Bound states of a network with five attractive vertices and three leads

The wires are DG, EH, GJ, IK, KL of length 1; AB, AC, EF of length 2; AD, DE, FI, IJ of length 3. Half-infinite leads start at B, E and J. A continuous ψ has the energy ∫ψ′² + Σαψ(vertex)², with α = −3/2 at E and G; α = −1 at F; α = −1/2 at B and K; α = 0 at A, C, D, H, I, J and L. Count the levels λ = −κ² below the continuum, and bound them.

Bounds on λ and κ are rounded outwards (lower ones down, upper ones up), and for the supersolution κ coth κℓ is rounded down and κ/sinh κℓ up. Percentages and factors come from the printed bounds, and are rounded up.

For given vertex values, named after the vertices, the least energy is approached with ψ linear on the wires and nearly constant on the leads:

4A²/3 + C²/2 + 5D²/3 + E²/3 − F²/6 + G²/2 + H² + 5I²/3 + 4J²/3 + 3K²/2 + L² − AB − AC − 2AD/3 − 2DE/3 − 2DG − EF − 2EH − 2FI/3 − 2GJ − 2IJ/3 − 2IK − 2KL
= (1/2)(C − A)² + (H − E)² + (L − K)² + (1/2)(K − 2I)² + (5/6)(A − 3B/5 − 2D/5)² − (3/10)(B + 2D/3)² + (5/3)(D − E/5 − 3G/5)² − (11/15)(E + 15F/22 + 3G/11)² + (23/132)(F + 18G/23 − 44I/23)² − (7/46)(G − 12I/7 + 46J/7)² − (11/21)(I + 43J/11)² + (175/11)J².

With four negative squares, there are exactly four negative levels.

Cutting every wire at its midpoint lowers all levels, and forcing ψ = 0 at a vertex's neighbours raises the lowest. Either way, each attractive vertex is left at the centre of a star, whose κ solves one equation.

vertex | cut star | pinned star
B | κ[1 + tanh(κ)] = 1/2, κ ≤ 0.37 | unbound: Σ1/ℓ = 1/2 ≥ 1/2
E | κ[1 + tanh(κ/2) + tanh(κ) + tanh(3κ/2)] = 3/2, κ ≤ 0.593 | unbound: Σ1/ℓ = 11/6 ≥ 3/2
F | κ[tanh(κ) + tanh(3κ/2)] = 1, κ ≤ 0.714 | κ[coth(2κ) + coth(3κ)] = 1, κ ≥ 0.323
G | κ[2 tanh(κ/2)] = 3/2, κ ≤ 1.307 | unbound: Σ1/ℓ = 2 ≥ 3/2
K | κ[2 tanh(κ/2)] = 1/2, κ ≤ 0.723 | unbound: Σ1/ℓ = 2 ≥ 1/2

So −1.71 ≤ λ₁ ≤ −0.104.

For given vertex values, the least energy plus κ²∫ψ² is a quadratic form. Its matrix Q has the diagonal α + κ×(leads) + Σκ coth κℓ and the off-diagonals −κ/sinh κℓ. At κ = 0.63, (κ coth κℓ, κ/sinh κℓ) is (1.128, 0.937) for ℓ = 1; (0.740, 0.389) for ℓ = 2; (0.659, 0.195) for ℓ = 3. Rounded down and applied to (5, 3, 3, 41, 22, 27, 101, 19, 10, 40, 11, 10), Q gives

A: 2.139×5 − 0.389×(3 + 3) − 0.195×41 = 0.366
B: 0.870×3 − 0.389×5 = 0.665
C: 0.740×3 − 0.389×5 = 0.275
D: 2.446×41 − 0.195×(5 + 22) − 0.937×101 = 0.384
E: 1.657×22 − 0.195×41 − 0.389×27 − 0.937×19 = 0.153
F: 0.399×27 − 0.389×22 − 0.195×10 = 0.265
G: 0.756×101 − 0.937×(41 + 40) = 0.459
H: 1.128×19 − 0.937×22 = 0.818
I: 2.446×10 − 0.195×(27 + 40) − 0.937×11 = 1.088
J: 2.417×40 − 0.937×101 − 0.195×10 = 0.093
K: 1.756×11 − 0.937×(10 + 10) = 0.576
L: 1.128×10 − 0.937×11 = 0.973

Such a positive vector with no negative row (a supersolution) makes Q positive semidefinite, so λ₁ ≥ −0.3969. In general Q has one negative pivot for each level below −κ². Take the pivots from A to L.

At κ = 0.624 they are 2.13, 0.788, 0.658, 2.41, 1.62, 0.297, 0.384, 0.405, 2.25, 0.028, 0.874, 0.120, and at 0.623 the negative one is L's −1.1, so −0.3894 ≤ λ₁ ≤ −0.3881.
At κ = 0.55 they are 1.97, 0.651, 0.589, 2.25, 1.41, 0.159, 0.285, −0.076, 4.07, 0.228, 0.870, 0.059, and at 0.549 the negative ones are H's −0.088 and L's −0.29, so −0.3025 ≤ λ₂ ≤ −0.3014.
At κ = 0.264 they are 1.49, 0.157, 0.244, 1.56, 0.675, −0.392, −0.089, 0.840, 1.89, 10.9, 0.956, 0.00061, and at 0.263 the negative ones are F's −0.39, G's −0.093 and L's −0.0013, so −0.06970 ≤ λ₃ ≤ −0.06916.
At κ = 0.209 they are 1.43, 0.073, −0.0059, 21.7, 0.624, −0.474, 0.483, 0.696, 1.60, −0.492, 0.979, 0.0075, and at 0.208 the negative ones are C's −0.015, F's −0.48, J's −0.75 and L's −0.030, so −0.04369 ≤ λ₄ ≤ −0.04326.

Against those upper bounds, κ² of the deepest cut stars overstates the binding energies by at most a factor of 4.5, 74%, a factor of 7.4 and a factor of 8.2, and the supersolution, with κ set just above the numerical ground state's, overstates the first by at most 2.3%.

With R the inverse of the zero-energy form's matrix, changing one α by −1/Rᵥᵥ makes that form singular, and a level passes through zero.

vertex | α | Rᵥᵥ | the count becomes
A | 0 | 0 | 4 for every α
B | −1/2 | −82/25 | 3 for α ≥ −8/41 ≈ −0.195
C | 0 | 2 | 5 for α < −1/2
D | 0 | 3/25 | 5 for α < −25/3
E | −3/2 | −66/175 | 3 for α ≥ 38/33 ≈ 1.15
F | −1 | 284/175 | 5 for α < −459/284 ≈ −1.62
G | −3/2 | −194/175 | 3 for α ≥ −58/97 ≈ −0.598
H | 0 | 109/175 | 5 for α < −175/109 ≈ −1.61
I | 0 | −166/175 | 3 for α ≥ 175/166 ≈ 1.05
J | 0 | 11/175 | 5 for α < −175/11 ≈ −15.9
K | −1/2 | −314/175 | 3 for α ≥ 9/157 ≈ 0.0573
L | 0 | −139/175 | 3 for α ≥ 175/139 ≈ 1.26